Weighted cluster bounds for the spinless t–V model on a chain with 10-rings and six sites per cell at n = 1/2

Spinless fermions move on an infinite one-dimensional lattice with sites A, B, C, D, E and F in each cell. Each cell's bonds, with the far end's cell offset in brackets, are of three types:
  α: A–E, B–E, A–C(1), C–B(1)
  β: C–D, E–F
  γ: D–F
Coordination numbers are 2 for A, B, D and F, and 3 for C and E.

  H = Σ_bonds [−t T_ij + V q_i q_j],

with T_ij = c†_i c_j + h.c. and q_i = n_i − ½. Here t = 1 and V = 3. There are n = 1/2 fermions per site, or 3 per cell, and e is the ground-state energy per site. How well do clusters of 2 to 14 sites bound e from below?

Bounds are rounded outwards (lower ones down, upper ones up). Unless stated otherwise, gaps and percentages come from the printed numbers.

Single bonds. First write H as a sum of two-site operators h.
  α, 4 per cell (1 = A, 2 = E): h = −T_12 + 3 q_1 q_2. With N = 0 to 2 fermions the lowest levels are 0.75, −1.75 and 0.75.
  β, 2 per cell (1 = C, 2 = D): the same h as α.
  γ, 1 per cell (1 = D, 2 = F): the same h as α.
The minima add, so e ≥ [4 × (−1.75) + 2 × (−1.75) − 1.75]/6 ≥ −2.0417.

Upper bounds come from trial states. Uncorrelated sites, filled at random, have energy 0. A Hartree–Fock state in a doubled cell (densities that differ by up to 0.84 on equivalent sites) gives e ≤ −1.1227. Matrix-product states of bond dimension 16 and 40 give e ≤ −1.1297 and −1.1299. A gap is the distance from a lower bound to −1.1299, relative to the energy 1.1299 gained over the uncorrelated sites.

Anderson's clusters. Averaging a ground state over the lattice's symmetries keeps its energy and gives equivalent terms equal means. The equivalent sites are A ~ B, C ~ E and D ~ F. So if a cluster operator h has the same total coefficient, for each type of term, as one cell of H, then 6e = ⟨h⟩, which is at least the lowest level λ of h over all sectors of particle number. Particle–hole symmetry makes a chemical potential unnecessary. A cluster's means refer to the lowest state of h, or to a mixture if there are several. Several clusters (I, II, …) may share h, and then their λ add. In equal sharing, each of them counts once for every symmetric copy that it has per cell. The table gives the lower bound on e when each total is shared equally, and when the shares are optimized. Sites are named by position, so B1 is site B of cell 1.
row | sites | shape | bonds | largest sector | equal weights | optimized | gap | seconds
(a) | C0 D0 F0; A0 E0 F0 | path; path | 1β 1γ; 1α 1β | 3 | −1.5429 | −1.5330 | 36% | <0.1
(b) | C0 D0 F0; A0 E0 C1 | path; path | 1β 1γ; 2α | 3 | −1.4149 | −1.4149 | 25% | <0.1
(c) | A0 D0 E0 F0 | path | 1α 1β 1γ | 6 | −1.5330 | −1.5330 | 36% | <0.1
(d) | A0 C0 D0 E0 F0 | path | 1α 2β 1γ | 10 | −1.5778 | −1.5200 | 35% | <0.1
(e) | A0 B0 D0 E0 F0 | tree | 2α 1β 1γ | 10 | −1.2016 | −1.2016 | 6.3% | <0.1
(f) | A0 C0 D0 E0 F0 B1 | path | 2α 2β 1γ | 20 | −1.5200 | −1.5200 | 35% | <0.1
(g) | A0 B0 C0 D0 E0 F0 | tree | 2α 2β 1γ | 20 | −1.2457 | −1.1921 | 5.5% | <0.1
(h) | A0 B0 C0 D0 E0 F0 B1 | tree | 3α 2β 1γ | 35 | −1.2846 | −1.1913 | 5.4% | 0.1
(i) | A0 B0 C0 D0 E0 F0 C1 | tree | 3α 2β 1γ | 35 | −1.2879 | −1.1813 | 4.5% | 0.1
(j) | A0 A1 B1 C1 D1 E1 F1 B2 | tree | 4α 2β 1γ | 70 | −1.1863 | −1.1863 | 5.0% | <0.1
(k) | A0 E0 C1 D1 E1 F1 B2 E2 | tree | 4α 2β 1γ | 70 | −1.3166 | −1.1712 | 3.7% | 0.1
(l) | A0 C0 D0 E0 F0 B1 C1 D1 E1 | path | 4α 3β 1γ | 126 | −1.2896 | −1.2573 | 11% | 0.2
(m) | A0 B0 D0 E0 F0 C1 D1 F1 B2 | tree | 4α 2β 2γ | 126 | −1.1793 | −1.1656 | 3.2% | 0.1
(n) | A0 C0 D0 E0 F0 B1 C1 D1 E1 F1 | 10-ring | 4α 4β 2γ | 252 | −1.2570 | −1.2570 | 11% | <0.1
(o) | A0 B0 C0 D0 E0 F0 C1 D1 F1 B2 | tree | 4α 3β 2γ | 252 | −1.2208 | −1.1550 | 2.2% | 0.5
(p) | A0 C0 D0 E0 F0 A1 B1 C1 D1 E1 F1 B2 | 10-ring, two dangling sites | 6α 4β 2γ | 924 | −1.2241 | −1.1725 | 3.8% | 1
(q) | A0 A1 B1 C1 D1 E1 F1 A2 B2 C2 D2 E2 F2 B3 | 10-ring, four dangling sites | 8α 4β 2γ | 3432 | −1.1630 | −1.1461 | 1.4% | 2
With equal weights (c), (d), (f), (g), (h), (i), (k), (l), (n), (o) and (p) each lose to some smaller cluster. Optimized, (o) with 10 sites beats every equal-weight row. At equal size, optimized (o) beats (n) despite having fewer bonds.

Number the sites as listed, from 1. Row (a) has bonds β 12, γ 23 in I and α 12, β 23 in II. Its optimized weights round to
  h on I = −0.4 T_12 − T_23 + 1.2 q_1 q_2 + 3 q_2 q_3.
  h on II = −4 T_12 − 1.6 T_23 + 12 q_1 q_2 + 4.8 q_2 q_3.
With 0, 1, 2, … fermions the lowest levels are about 1.05, −1.840, −1.840, 1.05 on I; 4.20, −7.358, −7.358, 4.20 on II. The proved minima give e ≥ [−1.8396 − 7.3582]/6 ≥ −1.5330.

Row (d) has bonds α 14, β 23 45, γ 35. Its optimized weights round to
  h = −4 T_14 − 0.32 T_23 − 1.68 T_45 − T_35 + 12 q_1 q_4 + 0.95 q_2 q_3 + 5.05 q_4 q_5 + 3 q_3 q_5.
The levels are about 5.25, −6.45, −9.119, −9.119, −6.45, 5.25. The proved minimum gives e ≥ −9.1195/6 ≥ −1.5200.

Row (g) has bonds α 15 25, β 34 56, γ 46. Its optimized weights round to
  h = −4(T_15 + T_25)/2 − 0.36 T_34 − 1.64 T_56 − T_46 + 12(q_1 q_5 + q_2 q_5)/2 − 0.15 q_3 q_4 + 6.15 q_5 q_6 + 3 q_4 q_6.
The levels are about 5.25, −5.34, −7.152, −7.151, −7.152, −5.34, 5.25. The proved minimum gives e ≥ −7.1521/6 ≥ −1.1921.

Row (m) has bonds α 14 16 24 69, β 45 67, γ 35 78. In its certificate, h is the sum over rows of the coefficient times the average of the operators.
operators | equal share | mean at equal shares (uncertified) | optimized coefficient, rounded
T_ij on α bonds, total −4:
  T_14, T_16 | 1/2 | 0.38 | −2.19
  T_24, T_69 | 1/2 | 0.57 | −1.81
q_i q_j on α bonds, total 12:
  q_1 q_4, q_1 q_6 | 1/2 | −0.16 | 9.2
  q_2 q_4, q_6 q_9 | 1/2 | −0.20 | 2.8
The terms that leave no choice add −2(T_45 + T_67)/2 − (T_35 + T_78)/2 + 6(q_4 q_5 + q_6 q_7)/2 + 3(q_3 q_5 + q_7 q_8)/2.
The levels are about 5.25, −1.05, −5.34, −6.25, −6.993, −6.993, −6.25, −5.34, −1.05, 5.25. The proved minimum gives e ≥ −6.9933/6 ≥ −1.1656. Equal weights let ⟨T_24⟩ exceed ⟨T_14⟩ by 0.19, and the optimum brings both to about 0.45.

Reweighting (m) gains 0.0137, or 28% of its gap at equal weights. By the unrounded bounds of separate runs, reweighting only q_i q_j gives 96% of that gain and only T_ij gives 65%.

The gap 0.0357 of (m) splits among the terms of H by the difference of their uncertified means:
term | coefficient per site | mean in the bound | in the best trial state | part of the gap
T_ij on α bonds | −2/3 | 0.4531 | 0.3927 | 0.0403
T_ij on β bonds | −1/3 | 0.3781 | 0.3317 | 0.0155
T_ij on γ bonds | −1/6 | 0.6957 | 0.5815 | 0.0190
q_i q_j on α bonds | 2 | −0.1784 | −0.1915 | −0.0262
q_i q_j on β bonds | 1 | −0.1528 | −0.1689 | −0.0161
q_i q_j on γ bonds | 0.5 | −0.2239 | −0.2174 | 0.0033
These approximate parts add up to 0.0358.

Result: −1.1461 ≤ e ≤ −1.1299, a gap of 1.4%. The lower bound comes from row (q), by a separate certificate that is not shown.